An exciton in a polarizable monolayer in a magnetic field

The Rytova–Keldysh attraction with screening length r₀ = 10 is v = ∫₀^∞ e^(−t) dt/√(r² + 100t²). In excitonic units the relative motion in the continuum plane has H = −½∇² + V, with V = −v + 0.0000125r² for equal masses and zero pseudomomentum in a field B = 0.01. Enclose E, the third level with angular momentum m = 0.

Bounds are rounded outwards (lower ones down, upper ones up), and coefficients so as to lower each tangent and raise the parabola. Gaps and percentages come from the printed numbers.

Near 0, v ≈ 0.1 ln(11.23/r) + 0.01r, and far out v ≈ 1/r − 100/r³. Since V ≥ −1/r, the Coulomb level with two nodes, n = 5/2, gives E ≥ −1²/(2·2.5²) = −2/25. V is convex in 1/r, so it lies above its tangent at r = 10, −0.01783 − 0.5639/r. Hence E ≥ −0.01783 − 0.5639²/(2·2.5²) ≥ −0.04327. V is concave in r², so it lies below the parabola −0.05591 + 0.00004421r² that touches at r = 23. Its frequency is ω = √0.00008842, so E ≤ −0.05591 + 5ω ≤ −0.00889.

Some values, each from the unrounded v:
r | r·v | V | tangent | parabola
0.6 | 0.179 | −0.299 | −0.958 | −0.0559
2 | 0.379 | −0.190 | −0.300 | −0.0557
5 | 0.592 | −0.118 | −0.131 | −0.0548
10 | 0.755 | −0.0742 | −0.0742 | −0.0515
20 | 0.881 | −0.0391 | −0.0460 | −0.0382
30 | 0.930 | −0.0198 | −0.0366 | −0.0161
50 | 0.968 | 0.0119 | −0.0291 | 0.0546
100 | 0.991 | 0.115 | −0.0235 | 0.386

Temple's E ≥ ⟨H⟩ − variance/(ρ − ⟨H⟩) needs a floor ρ under all but three levels of m = 0. The tangent at r = 16, with n = 7/2, gives −0.00105 − 0.778²/(2·3.5²) ≥ −0.02576, which is below E. Counting nodes in a staircase below V gives ρ = −0.0084.

Lehmann's and Ritz's bounds from (1 + αr)exp(−αr), with a geometric sequence of α chosen afresh in each row. The moments (uncertified) are Ritz's, and the variance is that of the mixture with the highest Temple bound. Gaps are relative to the last ⟨v⟩.
functions | first α | ratio | ⟨r⟩ | ⟨v⟩ | variance | lower | upper | gap/⟨v⟩ | seconds, given the α
3 | 0.17 | 1.3 | 22.5 | 0.0499 | 4.6e-5 | −0.0268 | −0.0237 | 0.055 | 0.04
4 | 0.2 | 1.2 | 20.9 | 0.0540 | 2.3e-5 | −0.0259 | −0.0245 | 0.025 | 0.03
5 | 0.2 | 1.3 | 20.1 | 0.0551 | 1.2e-5 | −0.02551 | −0.02498 | 0.0094 | 0.03
7 | 0.2 | 1.2 | 19.2 | 0.0564 | 6.0e-6 | −0.02550 | −0.02529 | 0.0037 | 0.1
10 | 0.2 | 1.2 | 19.2 | 0.0563 | 2.4e-6 | −0.025342 | −0.025296 | 8.2e-4 | 0.06
14 | 0.1 | 1.3 | 19.2 | 0.0563 | 1.8e-7 | −0.0253065 | −0.0252967 | 1.7e-4 | 0.1
19 | 0.2 | 1.2 | 19.2 | 0.0563 | 3.4e-8 | −0.0252988 | −0.0252970 | 3.2e-5 | 0.2

So −0.0252988 ≤ E ≤ −0.0252970. Half of the variance comes from r < 20 with three functions, and from r < 0.055 with 19. Relative to ⟨v⟩, the earlier lower bounds fall short of the best upper one by 97.2% (Coulomb) and 32% (tangent).

Varying B:
B | tangent | parabola | lower | upper
0.0035 | −0.04444 | −0.01581 | −0.030419 | −0.030412
0.007 | −0.04389 | −0.01257 | −0.028146 | −0.028135
0.01 | −0.04327 | −0.00889 | −0.025299 | −0.025297
0.014 | −0.04189 | −0.00313 | −0.020597 | −0.020585
0.028 | −0.03489 | 0.0212 | 0.000841 | 0.000852